Bound states of a network with six attractive vertices and one lead

The wires are AB, AC, AJ, BD, CF, DE, EH, FG, GJ, HI, IK, IL of length 1. A half-infinite lead starts at J. A continuous ψ has the energy ∫ψ′² + Σαψ(vertex)², with α = −2 at G, H, J and L; α = −1 at F and K; α = 0 at I; α = 1 at A, B, C, D and E. Count the levels λ = −κ² below the continuum, and bound them.

Bounds on λ and κ are rounded outwards (lower ones down, upper ones up), and for the supersolution κ coth κℓ is rounded down and κ/sinh κℓ up. Percentages and factors come from the printed bounds, and are rounded up.

For given vertex values, named after the vertices, the least energy is approached with ψ linear on the wires and nearly constant on the leads:

4A² + 3B² + 3C² + 3D² + 3E² + F² + 3I² − L² − 2AB − 2AC − 2AJ − 2BD − 2CF − 2DE − 2EH − 2FG − 2GJ − 2HI − 2IK − 2IL
= −(L + I)² + 3(B − A/3 − D/3)² + 3(C − A/3 − F/3)² + (8/3)(D − A/8 − 3E/8)² + (21/8)(E − A/21 − 8H/21)² + (2/3)(F − A/2 − 3G/2)² − (3/2)(G + A/3 + 2J/3)² + (2/3)(J − A)² + (55/21)(A − H/55)² − (21/55)(H + 55I/21)² + (139/21)(I − 21K/139)² − (21/139)K².

With four negative squares, there are exactly four negative levels.

Cutting every wire at its midpoint lowers all levels, and forcing ψ = 0 at a vertex's neighbours raises the lowest. Either way, each attractive vertex is left at the centre of a star, whose κ solves one equation.

vertex | cut star | pinned star
F | κ[2 tanh(κ/2)] = 1, κ ≤ 1.044 | unbound: Σ1/ℓ = 2 ≥ 1
G, H | κ[2 tanh(κ/2)] = 2, κ ≤ 1.544 | unbound: Σ1/ℓ = 2 ≥ 2
J | κ[1 + 2 tanh(κ/2)] = 2, κ ≤ 1.028 | unbound: Σ1/ℓ = 2 ≥ 2
K | κ[tanh(κ/2)] = 1, κ ≤ 1.544 | unbound: Σ1/ℓ = 1 ≥ 1
L | κ[tanh(κ/2)] = 2, κ ≤ 2.4 | κ[coth(κ)] = 2, κ ≥ 1.91

So −5.76 ≤ λ₁ ≤ −3.64.

For given vertex values, the least energy plus κ²∫ψ² is a quadratic form. Its matrix Q has the diagonal α + κ×(leads) + Σκ coth κℓ and the off-diagonals −κ/sinh κℓ. At κ = 1.98, (κ coth κℓ, κ/sinh κℓ) is (2.056, 0.558) for ℓ = 1. Rounded down and applied to (1, 1, 1, 1, 1, 1, 1, 2, 5, 1, 3, 50), Q gives

A: 7.168×1 − 0.558×(1 + 1 + 1) = 5.494
B: 5.112×1 − 0.558×(1 + 1) = 3.996
C: 5.112×1 − 0.558×(1 + 1) = 3.996
D: 5.112×1 − 0.558×(1 + 1) = 3.996
E: 5.112×1 − 0.558×(1 + 2) = 3.438
F: 3.112×1 − 0.558×(1 + 1) = 1.996
G: 2.112×1 − 0.558×(1 + 1) = 0.996
H: 2.112×2 − 0.558×(1 + 5) = 0.876
I: 6.168×5 − 0.558×(2 + 3 + 50) = 0.15
J: 4.092×1 − 0.558×(1 + 1) = 2.976
K: 1.056×3 − 0.558×5 = 0.378
L: 0.056×50 − 0.558×5 = 0.01

Such a positive vector with no negative row (a supersolution) makes Q positive semidefinite, so λ₁ ≥ −3.9204. In general Q has one negative pivot for each level below −κ². Take the pivots from A to L.

At κ = 1.978 they are 7.17, 5.07, 5.07, 5.05, 5.05, 3.05, 2.01, 2.05, 6.01, 3.89, 1.00, 0.00075, and at 1.977 the negative one is L's −0.00022, so −3.9125 ≤ λ₁ ≤ −3.9085.
At κ = 1.136 they are 5.19, 3.67, 3.66, 3.61, 3.61, 1.61, 0.384, 0.611, 3.11, 0.0084, 0.184, −1.06, and at 1.135 the negative ones are J's −0.0046 and L's −1.1, so −1.2905 ≤ λ₂ ≤ −1.2882.
At κ = 0.945 they are 4.84, 3.41, 3.40, 3.34, 3.34, 1.34, 0.0049, 0.338, 1.63, −161, −0.178, 0.0081, and at 0.944 the negative ones are J's −275, K's −0.18 and L's −0.0051, so −0.8931 ≤ λ₃ ≤ −0.8911.
At κ = 0.516 they are 4.26, 2.96, 2.94, 2.86, 2.85, 0.863, −0.887, −0.146, 9.52, 1.65, −0.0090, 0.019, and at 0.515 the negative ones are G's −0.89, H's −0.15, K's −0.0097 and L's −0.051, so −0.2663 ≤ λ₄ ≤ −0.2652.

Against those upper bounds, κ² of the deepest cut stars overstates the binding energies by at most 48%, 86%, a factor of 2.7 and a factor of 9.0, and the supersolution, with κ set just above the numerical ground state's, overstates the first by at most 0.31%.

With R the inverse of the zero-energy form's matrix, changing one α by −1/Rᵥᵥ makes that form singular, and a level passes through zero.

vertex | α | Rᵥᵥ | the count becomes
A | 1 | 8/21 | 5 for α < −13/8 ≈ −1.63
B | 1 | 3/7 | 5 for α < −4/3
C | 1 | 1/2 | 5 for α < −1
D | 1 | 8/21 | 5 for α < −13/8 ≈ −1.63
E | 1 | 0 | 4 for every α
F | −1 | 79/42 | 5 for α < −121/79 ≈ −1.53
G | −2 | 8/21 | 5 for α < −37/8 ≈ −4.63
H | −2 | −55/21 | 3 for α ≥ −89/55 ≈ −1.62
I | 0 | 0 | 4 for every α
J | −2 | 79/42 | 5 for α < −200/79 ≈ −2.53
K | −1 | −139/21 | 3 for α ≥ −118/139 ≈ −0.849
L | −2 | −1 | 3 for α ≥ −1